Forces and potentials from energy bounds for ¹A′ and ³A′ in He₂H³⁺ (isosceles triangle with apex angle 120°, R = 1.25 bohr)

Two electrons move in the continuum around fixed nuclei: He(1) and H are each a distance R from He(2), at an angle of 120°, where R = 1.25. In atomic units Ĥ = h₁ + h₂ + 1/r₁₂, with h = −∇²/2 − 2/r_He(1) − 2/r_He(2) − 1/r_H. Energies omit the nuclear repulsion, 2/1.25 + 4/1.25 + 2/2.165 ≈ 5.724. The point group is Cs, with He(1) at (0.90, 0, 0), He(2) at (−0.31, −0.30, 0) and H at (−1.18, 0.60, 0). In each of the sectors ¹A′ (totally symmetric) and ³A′, the levels are E₀ ≤ E₁ ≤ …, with each multiplet counted once. What does an enclosure of E₀ prove about the exact state?

Bounds are rounded outwards (lower ones and ρ down, upper ones up), and the factor 2λ + 2c − s is rounded up. Relative widths come from the printed numbers.

Certified lower bounds on the levels of h include −4.632 (1a′), −3.430 (2a′), −2.411 (3a′) and −1.898 (4a′). Their sums bound the levels of Ĥ, as the repulsion is positive. Bazley's projection, 1/r₁₂ ≥ (Q r₁₂ Q)⁻¹ with Q spanned by the pairs of 25 orbitals, restores part of it:

sector | some low configurations without repulsion | Bazley's E₀ ≥ | Bazley's E₁ ≥
¹A′ | (1a′)² −9.264, 1a′ 2a′ −8.062, 1a′ 3a′ −7.043 | −8.234 | −6.968
³A′ | 1a′ 2a′ −8.062, 1a′ 3a′ −7.043, 1a′ 4a′ −6.530 | −7.379 | −6.433

A normalized ψ of K correlated Gaussians has λ = ⟨Ĥ⟩ and r = (Ĥ − λ)ψ. Even with half its kinetic energy, h is certified to stay above −6.8. So with T the electrons' kinetic energy and any s > 0, Ĥ + c ≥ (T + s)/2 for c = 13.6 + s/2. Given ρ ≤ E₁ and μ ≥ ⟨r|(Ĥ + c)⁻¹|r⟩, the weighted Temple inequality bounds λ − E₀ by ε = μ(ρ + c)/(ρ − λ). Where Bazley's bound on E₀ is closer, ε is the distance to that. The part χ of ψ orthogonal to the exact state lies above ρ and has ⟨χ|Ĥ − E₀|χ⟩ ≤ ε, so ‖χ‖² ≤ b = ε/(ρ − λ) and ⟨χ|T|χ⟩ ≤ τ = 2ε + (2λ + 2c − s)b. By hydrogen's inequality ⟨χ|1/r|χ⟩ ≤ ‖χ‖‖∇χ‖, its 1/r₁₂ is at most √(bτ), and its Σ1/r over both electrons twice that. For an operator A ≥ 0, √⟨A⟩ obeys the triangle inequality, so the exact mean lies between the two values (√⟨ψ|A|ψ⟩ ± √⟨χ|A|χ⟩)², once the larger is divided by 1 − b. Each step is rounded outwards, with μ covering the rounding of λ, and each ± has one more unit in its last digit for the rounding of the root before it.

¹A′ has ρ = −6.968, s = 2 and c = 14.6. Some smaller bases give:

K | λ | μ | ε | b | τ | √(T in ψ) ± √τ | exact T
32 | −8.1796 | 0.00527 | 0.0332 | 0.0275 | 0.365 | 1.941 ± 0.606 | [1.7, 6.7]
64 | −8.18144 | 0.000787 | 0.00495 | 0.00408 | 0.0542 | 1.942 ± 0.234 | [2.9, 4.8]
128 | −8.181702 | 8.06×10⁻⁵ | 0.000507 | 0.000418 | 0.00555 | 1.9418 ± 0.0746 | [3.48, 4.07]

At K = 256 (26 s), λ = −8.1817281 and μ = 9.72×10⁻⁶. Rounding up, ε = 0.0000612, b = 0.0000612/1.2137281 = 5.05×10⁻⁵, τ = 2·0.0000612 + 10.84·5.05×10⁻⁵ = 0.000670 and √(bτ) = 0.000184.

A | mean in ψ | its root ± √(bound in χ) | exact mean | relative width
T | 3.77067 | 1.9418 ± 0.0260 | [3.67, 3.88] | 5.6%
1/r₁₂ | 0.97824 | 0.9891 ± 0.0137 | [0.951, 1.006] | 5.6%
Σ1/r_He(1) | 2.63573 | 1.6235 ± 0.0193 | [2.57, 2.70] | 4.9%
Σ1/r_He(2) | 3.13156 | 1.7696 ± 0.0193 | [3.06, 3.21] | 4.8%
Σ1/r_H | 1.39605 | 1.1815 ± 0.0193 | [1.350, 1.442] | 6.6%

³A′ has ρ = −6.433, s = 2 and c = 14.6. Some smaller bases give:

K | λ | μ | ε | b | τ | √(T in ψ) ± √τ | exact T
32 | −7.3615 | 0.00521 | 0.0175 | 0.0189 | 0.271 | 2.181 ± 0.522 | [2.7, 7.5]
64 | −7.36347 | 0.000707 | 0.00621 | 0.00668 | 0.0958 | 2.181 ± 0.311 | [3.4, 6.3]
128 | −7.363707 | 8.00×10⁻⁵ | 0.000703 | 0.000756 | 0.0109 | 2.181 ± 0.106 | [4.30, 5.24]

At K = 256 (27 s), λ = −7.363732 and μ = 1.16×10⁻⁵. Rounding up, ε = 0.000102, b = 0.000102/0.930732 = 0.000110, τ = 2·0.000102 + 12.48·0.000110 = 0.00158 and √(bτ) = 0.000417.

A | mean in ψ | its root ± √(bound in χ) | exact mean | relative width
T | 4.75830 | 2.1814 ± 0.0399 | [4.58, 4.94] | 7.6%
1/r₁₂ | 0.67142 | 0.8194 ± 0.0206 | [0.638, 0.706] | 10%
Σ1/r_He(1) | 2.85145 | 1.6886 ± 0.0290 | [2.75, 2.96] | 7.4%
Σ1/r_He(2) | 2.83264 | 1.6830 ± 0.0290 | [2.73, 2.94] | 7.4%
Σ1/r_H | 1.42528 | 1.1939 ± 0.0290 | [1.35, 1.50] | 11%

The total energy E is E₀ ∈ [λ − ε, λ] plus the centres' own [5.7237, 5.7238]. The virial theorem gives the force on a uniform stretch, −R dE/dR = E + ⟨T⟩:

state | E | E + ⟨T⟩ | dE/dR | the frame tends to
¹A′ | [−2.4581, −2.4579] | [1.2119, 1.4221] | [−1.14, −0.96] | expand
³A′ | [−1.6402, −1.6399] | [2.9398, 3.3001] | [−2.65, −2.35] | expand

The exact means are ordered (with overlapping ones in braces) as follows.
T: ¹A′ < ³A′
1/r₁₂: ³A′ < ¹A′
Σ1/r_He(1): ¹A′ < ³A′
Σ1/r_He(2): ³A′ < ¹A′
Σ1/r_H: {¹A′, ³A′}